The best shape of cluster for the infinite-U Hubbard model on the stacked honeycomb lattice at n = 3/4

Spin-½ electrons move on an infinite three-dimensional lattice with sites A and B in each cell, and the operators c are projected so that no site is doubly occupied. Each cell's bonds, with the far end's cell offset in brackets, are of two types:
  α: A–B, B–A(1,0,0), B–A(0,1,0)
  β (between layers): A–A(0,0,1), B–B(0,0,1)
Each site has five bonds.

  H = −Σ_bonds t T_ij,

with T_ij = Σ_σ (c†_iσ c_jσ + h.c.) and n_i = n_i↑ + n_i↓. Here t = 1. There are n = 3/4 electrons per site, or 3/2 per cell, and e is the ground-state energy per site.

Which of these clusters of five sites gives the highest lower bound on e? Sites are named by position, so B100 is site B of cell (1,0,0).
  (a) A000 B000 A001 A002 A003
  (b) A010 B010 B011 B101 A111
  (c) A000 A001 B001 A002 A003
  (d) A000 B000 A001 A010 A100
  (e) A000 B000 B001 B002 A010
  (f) A001 B001 A010 A011 A012
  (g) B000 A001 B001 B002 A011
  (h) A000 B000 A001 B001 A010
  (i) A000 B000 A001 B001 A002

Bounds are rounded outwards (lower ones down, upper ones up). Gaps come from the printed numbers.

Averaging a ground state over the lattice's symmetries keeps its energy and gives equivalent terms equal means. All sites are equivalent. So if a cluster operator h has the same total coefficient, for each type of term, as one cell of H − μ Σ n_i, then 2e − 1.5μ = ⟨h⟩, which is at least the lowest level λ of h over all sectors of particle number and Sᶻ. Each bound has its own best μ, and a cluster's means refer to a mixture of the lowest states of h with the right density. A cell has three α bonds and two β bonds, so with the sites numbered as listed, equal weights are:
cluster | bonds | shape | weight of a bond (α, β) | of a site
(a) | α 12, β 13 34 45 | path | 3, 2/3 | 2/5
(b) | α 12 35 45, β 23 | path | 1, 2 | 2/5
(c) | α 23, β 12 24 45 | tree | 3, 2/3 | 2/5
(d) | α 12 24 25, β 13 | tree | 1, 2 | 2/5
(e) | α 12 25, β 23 34 | tree | 3/2, 1 | 2/5
(f) | α 12 24, β 34 45 | tree | 3/2, 1 | 2/5
(g) | α 23 35, β 13 34 | star | 3/2, 1 | 2/5
(h) | α 12 25 34, β 13 24 | 4-ring, one dangling site | 1, 1 | 2/5
(i) | α 12 34, β 13 24 35 | 4-ring, one dangling site | 3/2, 2/3 | 2/5

Upper bounds come from trial states. Uncorrelated sites, filled at random, have energy 0. A Fermi sea with one fixed spin direction on each site (a net spin of 0.38 per site) gives e ≤ −0.7327. Separate rods holding 7/10 of the bonds, in matrix-product states of bond dimension 50, give e ≤ −0.6072. A gap is the distance from a lower bound to −0.7327, relative to the energy 0.7327 gained over the uncorrelated sites.

Each bound is at its best μ. N lists the particle numbers in one optimal mixture, with uncertified probabilities.
cluster | equal weights | optimized weights | gap | N | seconds
(a) | −1.6548 | −1.2098 | 65% | 3 (0.25), 4 (0.75) | 0.1
(b) | −1.3498 | −1.1822 | 61% | 3 (0.25), 4 (0.75) | 0.1
(c) | −1.6567 | −1.1971 | 63% | 3 (0.25), 4 (0.75) | 0.1
(d) | −1.3308 | −1.1750 | 60% | 3 (0.25), 4 (0.75) | 0.1
(e) | −1.3127 | −1.1738 | 60% | 3 (0.25), 4 (0.75) | <0.1
(f) | −1.3109 | −1.1636 | 59% | 3 (0.25), 4 (0.75) | <0.1
(g) | −1.3159 | −1.1259 | 54% | 3 (0.25), 4 (0.75) | 0.1
(h) | −1.1964 | −1.1342 | 55% | 3 (0.25), 4 (0.75) | 0.1
(i) | −1.2599 | −1.1541 | 58% | 3 (0.25), 4 (0.75) | 0.1

Cluster (g) is best after optimization, while with equal weights (h) is best. More bonds do not settle it: (h) has 5, against 4 in (g). Reweighting helps (c) most, by 0.4596.

The weights of (a), at μ = 4.11, round to
  h = −3 T_12 − 0.75 T_13 − 0.78 T_34 − 0.47 T_45 − 3.39 n_1 − 2.71 n_2 − 1.05 n_3 − 0.83 n_4 − 0.24 n_5.
With 0, 1, 2, … electrons the lowest levels are about 0.00, −6.13, −7.96, −8.585, −8.584, −8.22. The proved minimum gives e ≥ [−8.5850 + 4.11 × 1.5]/2 = −1.2100. A separate certificate, not shown, has less rounded coefficients, and its own minimum over all particle numbers gives −1.2098.

The weights of (h), at μ = 2.57, round to
  h = −1.3 T_12 − 0.89 T_25 − 0.81 T_34 − 0.77 T_13 − 1.23 T_24 − 1.06 n_1 − 2.16 n_2 − 0.77 n_3 − 1.04 n_4 − 0.11 n_5.
The levels are about 0.00, −3.77, −5.69, −6.121, −6.124, −5.14. The proved minimum gives e ≥ [−6.1241 + 2.57 × 1.5]/2 ≥ −1.1346. A separate certificate with less rounded coefficients gives −1.1342.

For (g), at μ = 2.19, h is the sum over rows of the coefficient times the average of the operators.
operators | equal share | mean at equal shares (uncertified) | optimized coefficient, rounded
n_i, total −4.38:
  n_1, n_4 | 2/5 | 0.88 | −0.34
  n_2, n_5 | 2/5 | 0.74 | −0.75
  n_3 | 1/5 | 0.50 | −3.29
The terms that leave no choice add −3(T_23 + T_35)/2 − 2(T_13 + T_34)/2.
The levels are about 0.00, −4.75, −5.504, −5.537, −5.536, −4.38. The proved minimum gives e ≥ [−5.5375 + 2.19 × 1.5]/2 ≥ −1.1263. A separate certificate with less rounded coefficients gives −1.1259. Equal weights let ⟨n_1⟩ exceed ⟨n_3⟩ by 0.38, and the optimum brings both to about 0.75.

The gap 0.3932 of (g) splits among the terms of H by the difference of their uncertified means:
term | coefficient per site | mean in the bound | in the best trial state | part of the gap
T_ij on α bonds | −1.5 | 0.4840 | 0.2891 | 0.292
T_ij on β bonds | −1 | 0.3999 | 0.2991 | 0.101

Two shapes can share H, each adding its own λ. Pairing (g) with (d) gives −1.1252 and with (h) −1.1253, and pairing it with (a), (b), (c), (e), (f) or (i) gains nothing at this precision.

Result: −1.1252 ≤ e ≤ −0.7327, a gap of 54%. The lower bound comes from pairing (g) with (d), by a separate certificate that is not shown.